Ground-state bootstrap of a chain of double wells

On the whole of ℝ³, with ħ = 1, H = 0.5p_x² + 0.5p_y² + p_z² + V and
  V = −2(x² + y² + z²) + 0.5(x⁴ + y⁴ + z⁴) − yz + 2x²y².
Bound the ground energy E₀ on both sides.

Bounds, including derived ones, are rounded outwards (lower ones down, upper ones up). Widths, growth factors and percentages come from the printed numbers.

Expanded, V = 0.5x⁴ + 2x²y² + 0.5y⁴ + 0.5z⁴ − 2x² − 2y² − yz − 2z². The ground state is invariant under x → −x and (y, z) → (−y, −z). The partial derivatives of V are
  V_x = 2x³ + 4xy² − 4x
  V_y = 4x²y + 2y³ − 4y − z
  V_z = 2z³ − y − 4z
Stationarity, ⟨[H, O]⟩ = 0, gives
  O = xp_x: ⟨p_x²⟩ = 2⟨x⁴⟩ + 4⟨x²y²⟩ − 4⟨x²⟩
  O = yp_y: ⟨p_y²⟩ = 4⟨x²y²⟩ + 2⟨y⁴⟩ − 4⟨y²⟩ − ⟨yz⟩
  O = zp_z: ⟨p_z²⟩ = ⟨z⁴⟩ − 0.5⟨yz⟩ − 2⟨z²⟩
  O = 2yp_z − zp_y: −4⟨x²yz⟩ − 2⟨y³z⟩ + 4⟨yz³⟩ − 2⟨y²⟩ − 4⟨yz⟩ + ⟨z²⟩ = 0
So E₀ = ⟨ε⟩, with ε = 1.5x⁴ + 6x²y² + 1.5y⁴ + 1.5z⁴ − 4x² − 4y² − 2yz − 4z².

Every state has ⟨O†O⟩ ≥ 0, and the ground state also has ⟨O†[H, O]⟩ ≥ 0, as O cannot lower its energy. For O = ∂_x + W, with a polynomial W, these are ⟨P⟩ ≥ 0 and ⟨N⟩ ≥ 0, where
  P = xV_x + W² − W_x, N = ½V_xx − 2WV_x + 0.5W_x² + 0.5W_y² + W_z², and likewise in the other variables, with their own ⟨p²⟩ from above as the first term of P.

From below:
  O = ∂_x + x: P₁ = 2x⁴ + 4x²y² − 3x² − 1
  O = ∂_y + 0.7y − 0.5z: P₂ = 4x²y² + 2y⁴ − 3.51y² − 1.7yz + 0.25z² − 0.7
  O = ∂_z − 0.5y + 0.6z: P₃ = z⁴ + 0.25y² − 1.1yz − 1.64z² − 0.6
  ε − 0.5P₁ − 0.5P₂ − P₃ = 0.5x⁴ + 2x²y² + 0.5y⁴ + 0.5z⁴ − 2.5x² − 2.495y² − 0.05yz − 2.485z² + 1.45
This equals −5 + 1.01x²y² + Σ vᵀGv, where the positive pivots of G's Gaussian elimination show that it is a sum of squares:
  v = (z², y², x², 1), G = [0.5, 0, 0, −1.25535; 0, 0.5, 0.495, −1.26155; 0, 0.495, 0.5, −1.25; −1.25535, −1.26155, −1.25, 6.45], pivots ≈ 0.50, 0.50, 0.010, 0.12
  v = (z, y), G = [0.0257, −0.025; −0.025, 0.0281], pivots ≈ 0.026, 0.0038
Hence E₀ ≥ −5.

From above:
  O = ∂_x + 1.7x: N₄ = −6.8x⁴ − 13.6x²y² + 16.6x² + 2y² − 0.555
  O = ∂_y + 2.5y: N₅ = −20x²y² − 10y⁴ + 2x² + 23y² + 5yz + 1.125
  O = ∂_z + 1.5z: N₆ = −6z⁴ + 3yz + 15z² + 0.25
  −ε − 0.225N₄ − 0.158N₅ − 0.253N₆ = 0.03x⁴ + 0.22x²y² + 0.08y⁴ + 0.018z⁴ − 0.051x² − 0.084y² + 0.451yz + 0.205z² − 0.116125
This equals −0.5 + 0.19x²y² + Σ vᵀGv:
  v = (z², y², x², 1), G = [0.018, 0, 0, −0.0275; 0, 0.08, 0.015, −0.142; 0, 0.015, 0.03, −0.0255; −0.0275, −0.142, −0.0255, 0.383875], pivots ≈ 0.018, 0.080, 0.027, 0.090
  v = (z, y), G = [0.26, 0.2255; 0.2255, 0.2], pivots ≈ 0.26, 0.0044
Hence E₀ ≤ 0.5.

Give weight 1 to x, y and z and weight 2 to each momentum. Both conditions, for all O up to a total weight, and stationarity, for products of two such O, form a semidefinite program in the moments. Its least and greatest ⟨H⟩ bound E₀, and its duals are checked exactly. The width between the bounds is relative to the zero-point energy, E₀ − min V ≈ 4.54.

constraints | free moments | lower | upper | width | seconds
⟨V⟩ with position moments only | 13 | −6.2501 | none | — | 0.03
weight 2, without ⟨O†[H, O]⟩ ≥ 0 | 12 | −4.84 | none | — | 0.04
weight 2 (13 operators) | 12 | −4.84 | 0.18 | 1.1 | 0.07
weight 3 (32 operators) | 32 | −1.96 | −0.37 | 0.35 | 0.2
weight 4 (71 operators) | 65 | −1.728 | −1.38 | 0.077 | 1
weight 5 (140 operators) | 129 | −1.70997 | −1.658 | 0.011 | 11
weight 6 (259 operators) | 225 | −1.709285 | −1.7021 | 0.0016 | 110

Trial states give E₀ ≤ −1.54 (Hartree product) and E₀ ≤ −1.709231 (24 oscillator states a variable). The bootstrap's upper bound passes the first at weight 5.

With constraints left out at weight 4, each bound's distance from the opposite end of the best interval, [−1.709285, −1.709231], grows by the factor in brackets:

restriction | lower | upper
no O above weight 2 mixes variables | −1.95 (×13) | −0.63 (×3.3)
no O above weight 2 mixes three variables | −1.730 (×1.1) | −1.31 (×1.2)
⟨O†O⟩ only to weight 3 | −1.90 (×10) | −0.92 (×2.4)
no O of weight 4 acts on x | −1.784 (×4.0) | −0.80 (×2.8)
no O of weight 4 acts on z | −1.85 (×7.5) | −0.81 (×2.7)

The same constraints bound other means. The further columns are uncertified.

mean of | certified at weight 4 | a loose optimum at weight 2, without ⟨O†[H, O]⟩ ≥ 0 | Hartree product state
x² | [0.31, 0.57] | 0.48 | 0.25
y² | [1.04, 1.60] | 2.05 | 1.62
z² | [1.45, 1.93] | 2.49 | 1.91
x²y² | [0.314, 0.393] | 0 within 10⁻⁴ | 0.41
yz | [0.82, 1.51] | 1.83 | 1.49
x²z² | [0.51, 0.76] | 1.20 | 0.48
x⁴ | [0.30, 0.86] | 1.23 | 0.18
p_x² | [0.69, 0.95] | 0.52 | 0.99

The covariance of x² and y² is in [−0.60, 0.08], which leaves its sign open. A Gaussian with variances 0.25, 0.19 and 0.25, centred at (0, −1.2, −1.3), gives E₀ ≤ −1.432, above the best upper bound by 6.1% of the zero-point energy. The harmonic approximation min V + ½Σω, with min V ≈ −6.25 and ω ≈ 2.45, 3.29, 4.71, gives −1.025, which is provably too high.